Testing a local energy checked on a grid for a Hulthén potential with exponential terms

(a) A particle in three dimensions has H = −∇² + V with V = −4/(e^r − 1) − 6e^(−r) − 4e^(−2r) (ħ²/2m = 1). E₀ is its lowest energy. The ground state has no node, so work among s states. On u = rψ, with u(0) = 0, H acts as −u″ + Vu. Put z = 1 − e^(−r) ∈ (0, 1), so that z′ = 1 − z and V = −4/z − 6 + 14z − 4z². Let C be the least value of Hξ/ξ at z = 1/4, 1/2 and 3/4, where ξ > 0 stands for u and has −ξ′/ξ = 4 − 5/(3z). Prove or refute the claim E₀ ≥ C.
(b) As in (a), with V = −6/(e^r − 1) − 6e^(−r) − 4e^(−2r) (which becomes −6/z − 4 + 14z − 4z²) and −ξ′/ξ = 9/2 − 3/(2z).
(c) As in (a), with V = −10/(e^r − 1) − 6e^(−r) − 4e^(−2r) (which becomes −10/z + 14z − 4z²) and −ξ′/ξ = 6 − 2/z.

Bounds are rounded outwards (lower ones down, upper ones up), and in the proof C is rounded towards E₀. Gaps and percentages come from the rounded numbers as printed.

(a) The local energy is −4/z − 6 + 14z − 4z² + (5/(3z²) − 5/(3z)) − (25/(9z²) − 40/(3z) + 16) = −10/(9z²) + 23/(3z) − 22 + 14z − 4z², with the values
  z = 1/4: −160/9 + 92/3 − 22 + 7/2 − 1/4 = −211/36
  z = 1/2: −40/9 + 46/3 − 22 + 7 − 1 = −46/9
  z = 3/4: −160/81 + 92/9 − 22 + 21/2 − 9/4 = −1783/324
so C = −211/36 > −5.862. But at z = 1/6 it is −40 + 46 − 22 + 7/3 − 1/9 = −124/9, which is lower, so Barta's inequality with ξ does not give C.

The state u = z e^(−ar) has ⟨zⁿ⁺¹⟩/⟨zⁿ⟩ = (n + 3)/(2a + n + 3), and kinetic energy a(a + 1). So ⟨H⟩ = a(a + 1) − 4(a + 1) − 6 + 42/(2a + 3) − 24/((a + 2)(2a + 3)), which has a minimum near a = 2.10, and a = 2 gives E₀ ≤ 6 − 12 − 6 + 6 − 6/7 = −48/7 < −6.857. That is less than C, so the claim is false.

A valid lower bound. For real W(r), integrating ‖u′ + Wu‖² by parts gives H = A†A + U, with A = d/dr + W and U = V + W′ − W² (it is enough to treat u that vanish near r = 0). As A†A ≥ 0, E₀ ≥ inf U, and a number lies under U if the difference can be written with no negative term. With W = a/z + b + kz, U = −(a² + a)/z² + (−2ab + a − 4)/z − 2ak − b² + k − 6 + (−2bk − k + 14)z − (k² + 4)z², and inf U is largest near a = −1.00, b = 2.70 and k = 0.971. For W = −1/z + 8/3 + z,
  W′ = 1/z² − 1/z + 1 − z and W² = 1/z² − 16/(3z) + 46/9 + 16z/3 + z²
  U = 1/(3z) − 91/9 + 23z/3 − 5z²
  z(U + 115/16) = 1/3 − 421z/144 + 23z²/3 − 5z³ = (z − 1/4)²(46/9 − 5z) + (1/18)(z − 1/2)² ≥ 0
so E₀ ≥ −115/16 > −7.188.

So −7.188 ≤ E₀ ≤ −6.857, a gap of 4.8% of the binding energy. Numerically (uncertified) E₀ ≈ −6.9117. On the same scale the lower bound misses it by 4.0%, and the upper by 0.79%. C ≈ −5.8611 lies above the numerical E₀ by 15% of that scale.

(b) The local energy is −6/z − 4 + 14z − 4z² + (3/(2z²) − 3/(2z)) − (9/(4z²) − 27/(2z) + 81/4) = −3/(4z²) + 6/z − 97/4 + 14z − 4z², with the values
  z = 1/4: −12 + 24 − 97/4 + 7/2 − 1/4 = −9
  z = 1/2: −3 + 12 − 97/4 + 7 − 1 = −37/4
  z = 3/4: −4/3 + 8 − 97/4 + 21/2 − 9/4 = −28/3
so C = −28/3 > −9.334. But at z = 1/8 it is −48 + 48 − 97/4 + 7/4 − 1/16 = −361/16, which is lower, so Barta's inequality with ξ does not give C.

The state u = z e^(−ar) has ⟨zⁿ⁺¹⟩/⟨zⁿ⟩ = (n + 3)/(2a + n + 3), and kinetic energy a(a + 1). So ⟨H⟩ = a(a + 1) − 6(a + 1) − 4 + 42/(2a + 3) − 24/((a + 2)(2a + 3)), which has a minimum near a = 2.92, and a = 3 gives E₀ ≤ 12 − 24 − 4 + 14/3 − 8/15 = −178/15 < −11.866. That is less than C, so the claim is false.

A valid lower bound. With W = a/z + b + kz, U = −(a² + a)/z² + (−2ab + a − 6)/z − 2ak − b² + k − 4 + (−2bk − k + 14)z − (k² + 4)z², and inf U is largest near a = −1.00, b = 3.63 and k = 0.857. For W = −1/z + 73/20 + 4z/5,
  W′ = 1/z² − 1/z + 4/5 − 4z/5 and W² = 1/z² − 73/(10z) + 4689/400 + 146z/25 + 16z²/25
  U = 3/(10z) − 5969/400 + 184z/25 − 116z²/25
  z(U + 195/16) = 3/10 − 547z/200 + 184z²/25 − 116z³/25 = (z − 1/4)²(933/200 − 116z/25) + (3/8)(z − 3/20)² ≥ 0
so E₀ ≥ −195/16 > −12.188.

So −12.188 ≤ E₀ ≤ −11.866, a gap of 2.7% of the binding energy. Numerically (uncertified) E₀ ≈ −11.9001. On the same scale the lower bound misses it by 2.4%, and the upper by 0.29%. C ≈ −9.3333 lies above the numerical E₀ by 22% of that scale.

(c) The local energy is −10/z + 14z − 4z² + (2/z² − 2/z) − (4/z² − 24/z + 36) = −2/z² + 12/z − 36 + 14z − 4z², with the values
  z = 1/4: −32 + 48 − 36 + 7/2 − 1/4 = −67/4
  z = 1/2: −8 + 24 − 36 + 7 − 1 = −14
  z = 3/4: −32/9 + 16 − 36 + 21/2 − 9/4 = −551/36
so C = −67/4 = −16.75. But at z = 1/6 it is −72 + 72 − 36 + 7/3 − 1/9 = −304/9, which is lower, so Barta's inequality with ξ does not give C.

The state u = z e^(−ar) has ⟨zⁿ⁺¹⟩/⟨zⁿ⟩ = (n + 3)/(2a + n + 3), and kinetic energy a(a + 1). So ⟨H⟩ = a(a + 1) − 10(a + 1) + 42/(2a + 3) − 24/((a + 2)(2a + 3)), which has a minimum near a = 4.73, and a = 5 gives E₀ ≤ 30 − 60 + 42/13 − 24/91 = −2460/91 < −27.03. That is less than C, so the claim is false.

A valid lower bound. With W = a/z + b + kz, U = −(a² + a)/z² + (−2ab + a − 10)/z − 2ak − b² + k + (−2bk − k + 14)z − (k² + 4)z², and inf U is largest near a = −1.00, b = 5.56 and k = 0.669. For W = −1/z + 89/16 + 5z/8,
  W′ = 1/z² − 1/z + 5/8 − 5z/8 and W² = 1/z² − 89/(8z) + 7601/256 + 445z/64 + 25z²/64
  U = 1/(8z) − 7441/256 + 411z/64 − 281z²/64
  z(U + 137/5) = 1/8 − 2133z/1280 + 411z²/64 − 281z³/64 = (z − 1/6)²(3041/690 − 281z/64) + (507/920)(z − 8/117)² ≥ 0
so E₀ ≥ −137/5 = −27.4.

So −27.40 ≤ E₀ ≤ −27.03, a gap of 1.4% of the binding energy. Numerically (uncertified) E₀ ≈ −27.122. On the same scale the lower bound misses it by 1.0%, and the upper by 0.34%. C = −16.75 lies above the numerical E₀ by 38% of that scale.